Frustrating spins 1 on a doubly bridged pair of triangles

All 6 sites have spin s = 1. H = Σ J Sᵢ·Sⱼ over 8 bonds:
J = 4 on 1–2, 1–3, 4–6, 5–6
J = −1 on 2–5, 3–4
J = x on 2–3, 4–5
As x rises from 0, bound the first point x* at which the ground state's total spin changes.

Bounds are rounded outwards (lower ones down, upper ones up), and the intercepts and slopes of the states' lines are rounded up. Percentages come from the printed bounds.

Write H = A + xB. For x ≤ 0, Lieb–Mattis applies to the sublattices {1,6} and {2,3,4,5}, of spins 2×1 = 2 and 4×1 = 4, so S = 2. Let E be the lowest energy with S = 2, and F that of the other 6 sectors. Certified diagonalization (<0.1 s) gives, at x = 0:
S | multiplets | energy ≥ | slope ⟨B⟩ ≤
0 | 15 | −21.938 | 1.892
1 | 36 | −23.025 | 1.988
2 | 40 | −25.290 | 2.000
3 | 29 | −17.739 | 2.000
4 | 15 | −9.511 | 2.000
5 | 5 | 1.999 | 2.001
The one sector left out has energy ≥ 13.999.

Split B into solvable pieces:
  S₂·S₃ ≥ −1×(1 + 1) = −2; likewise S₄·S₅
So B ≥ −2×2 = −4. By Weyl, F ≥ −23.025 − 4x while E's state at x = 0 gives E ≤ −25.289 + 2x, so x* ≥ 2.264/6 ≥ 0.377.

E and F are concave, so they lie above their chords and below their states' lines ⟨A⟩ + x⟨B⟩. The spin holds while one of E's lines is under F's chords, and has changed once one of F's lines is under E's chords. A coarse scan first finds the spin changed at x = 3, so start there.
x = 3: E ≥ −19.293 with line −25.281 + 1.997x, and F ≥ −22.439 (S = 0) with line −16.722 − 1.905x.
  −25.289 + 2x minus F's chord is −2.264 at 0 and 3.15 at 3, so x* ≥ 3×2.264/5.414 ≥ 1.25.
  −16.722 − 1.905x minus E's chord is 8.568 at 0 and −3.144 at 3, so x* ≤ 3×8.568/11.712 ≤ 2.20.
x = 2: E ≥ −21.291 with line −25.288 + 1.999x, and F ≥ −20.968 (S = 1) with line −20.952 − 0.007x.
  [0, 2] is safe: at worst, at 2, −21.290 < −20.968.
  −25.288 + 1.999x minus F's chord is −0.322 at 2 and 3.148 at 3, so x* ≥ 2 + 1×0.322/3.47 ≥ 2.092.
  −20.952 − 0.007x minus E's chord is 0.325 at 2 and −1.68 at 3, so x* ≤ 2 + 1×0.325/2.005 ≤ 2.163.
x = 2.2: E ≥ −20.891 with line −25.287 + 1.999x, and F ≥ −20.97 (S = 1) with line −20.949 − 0.008x.
  −25.288 + 1.999x minus F's chord is −0.322 at 2 and 0.0798 at 2.2, so x* ≥ 2 + 0.2×0.322/0.4018 ≥ 2.1602.
  −20.952 − 0.007x minus E's chord is 0.325 at 2 and −0.0764 at 2.2, so x* ≤ 2 + 0.2×0.325/0.4014 ≤ 2.1620.

So 2.1602 ≤ x* ≤ 2.1620. The width is 0.083% of the lower end, and Weyl's bound reached 17% of that end. To first order in x, S = 0 would cross at (−21.938 + 25.29)/(2 − 1.892) ≈ 31.0. Classical spins start to cant near 2.00. Further diagonalization finds a ground state with S = 1 at x = 2.17; S = 0 at x = 3, 5 and 10.